Thermal correlation of the spin-½ XY antiferromagnet on the prismatic pentagonal lattice at T = 6

The infinite prismatic pentagonal lattice has sites A, B and C in each cell (x,y). The bonds are A–B, A–B(−1,0), A–C(0,−1), B–C, C–C(1,0) and their translates, where a bare letter means cell 0. Each site has Pauli matrices X, Y, Z, and H is the sum of XᵢXⱼ + YᵢYⱼ over bonds. Bound ⟨X₁X₂⟩, where spin 1 is on A and spin 2 is on B, in any equilibrium state at temperature T = 6 that has all of H's symmetries.

Bounds are rounded outwards (lower ones down, upper ones up), unless marked "about". Gaps come from the printed numbers.

In equilibrium no local operator a can lower the free energy, which gives the energy–entropy balance ⟨a†[H,a]⟩/T ≥ ⟨a†a⟩ ln(⟨a†a⟩/⟨aa†⟩). The right side is convex, and so at least its tangent (1 + t)⟨a†a⟩ − c⟨aa†⟩ whenever c ≥ eᵗ.

Number the nearby sites 3 = B(−1,0), 4 = C(0,−1), 5 = A(1,0), 6 = C. Then [H, X₁] = −2iZ₁Y₂ − 2iZ₁Y₃ − 2iZ₁Y₄ and [H, Z₁] = −2iY₁X₂ + 2iX₁Y₂ − 2iY₁X₃ + 2iX₁Y₃ − 2iY₁X₄ + 2iX₁Y₄, and so on. Symmetry, with complex conjugation, reduces the averages needed below to m₁ = ⟨X₁X₂⟩, m₂ = ⟨Z₁Z₂⟩, m₃ = ⟨X₁X₄⟩, m₄ = ⟨X₂X₃⟩ and m₅ = ⟨X₂X₄⟩. Each inequality is scaled to whole numbers.

For a lower bound:
a = X₂ − X₁ − iY₁Z₂ + iZ₁Y₂ has ⟨a†a⟩ = 4 − 8m₁ − 4m₂, ⟨aa†⟩ = 4 + 4m₂ and ⟨a†[H,a]⟩ = 8 − 32m₁ − 8m₂ − 16m₃ + 16m₄ + 16m₅, and with t = 1, c = 11/4 gives 13 + 32m₁ + 53m₂ − 8m₃ + 8m₄ + 8m₅ ≥ 0.
a = Z₂ − iX₁Y₂ + iY₁X₂ − Z₁ has ⟨a†a⟩ = 4 − 8m₁ − 4m₂, ⟨aa†⟩ = 4 + 8m₁ − 4m₂ and ⟨a†[H,a]⟩ = 16 − 48m₁ − 16m₂ − 16m₃ + 16m₄ + 16m₅, and with t = 3/2, c = 9/2 gives 4 + 18m₁ − 4m₂ − m₃ + m₄ + m₅ ≥ 0.
Added with weights 1, 13, these make 65 + 266m₁ + m₂ − 21m₃ + 21m₄ + 21m₅ ≥ 0. As no m exceeds 1 in size, m₁ ≥ −129/266, about −0.485.

For an upper bound:
a = X₁X₂ + Y₁Y₂ + Z₁Z₂ has ⟨a†a⟩ = 3 − 4m₁ − 2m₂, ⟨aa†⟩ = 3 − 4m₁ − 2m₂ and ⟨a†[H,a]⟩ = −16m₁ − 16m₃ + 16m₄ + 16m₅, and with t = 0, c = 1 gives −m₁ − m₃ + m₄ + m₅ ≥ 0.
a = X₂ − X₁ + iY₁Z₂ − iZ₁Y₂ has ⟨a†a⟩ = 4 + 4m₂, ⟨aa†⟩ = 4 − 8m₁ − 4m₂ and ⟨a†[H,a]⟩ = −8 − 16m₁ − 8m₂ − 16m₃, and with t = 1/4, c = 9/7 gives −25 − 272m₁ − 241m₂ − 56m₃ ≥ 0.
a = Z₂ + iX₁Y₂ − iY₁X₂ − Z₁ has ⟨a†a⟩ = 4 + 8m₁ − 4m₂, ⟨aa†⟩ = 4 − 8m₁ − 4m₂ and ⟨a†[H,a]⟩ = −16 − 48m₁ + 16m₂ − 16m₃ − 16m₄ − 16m₅, and with t = 1/4, c = 9/7 gives −53 − 594m₁ + 53m₂ − 56m₃ − 56m₄ − 56m₅ ≥ 0.
Added with weights 220, 1, 4, these make −237 − 2868m₁ − 29m₂ − 500m₃ − 4m₄ − 4m₅ ≥ 0. As no m exceeds 1 in size, m₁ ≤ 25/239, about 0.105.

Imposing this for every a on k connected sites, at 12 equally spaced t up to ±1.1, with stationarity and positive density matrices on k + 1 sites, is a semidefinite program. Gaps are relative to the size of a 14-site cluster's uncertified −0.16.
k | shapes of k sites | unknown averages | m₁ ≥ | m₁ ≤ | gap | time
1 | 2 | 6 | −1.000 | 0.504 | 940% | 0.1 s
2 | 3 | 16 | −0.307 | −0.047 | 163% | 0.4 s
3 | 5 | 154 | −0.248 | −0.094 | 96% | 4 s

At k = 3, the range is [−0.708, 0.708] without the balance inequalities, [−0.639, −0.081] with only the negative t, [−0.249, −0.081] with only the positive t, and [−0.257, −0.091] with four t up to ±0.9. Leaving out stationarity changes neither end by as much as 0.001. At other temperatures, with the t spaced to suit, it is [−0.046, −0.037] at T = 24, [−0.102, −0.066] at T = 12, [−0.515, −0.087] at T = 3 and [−0.680, −0.037] at T = 3/2.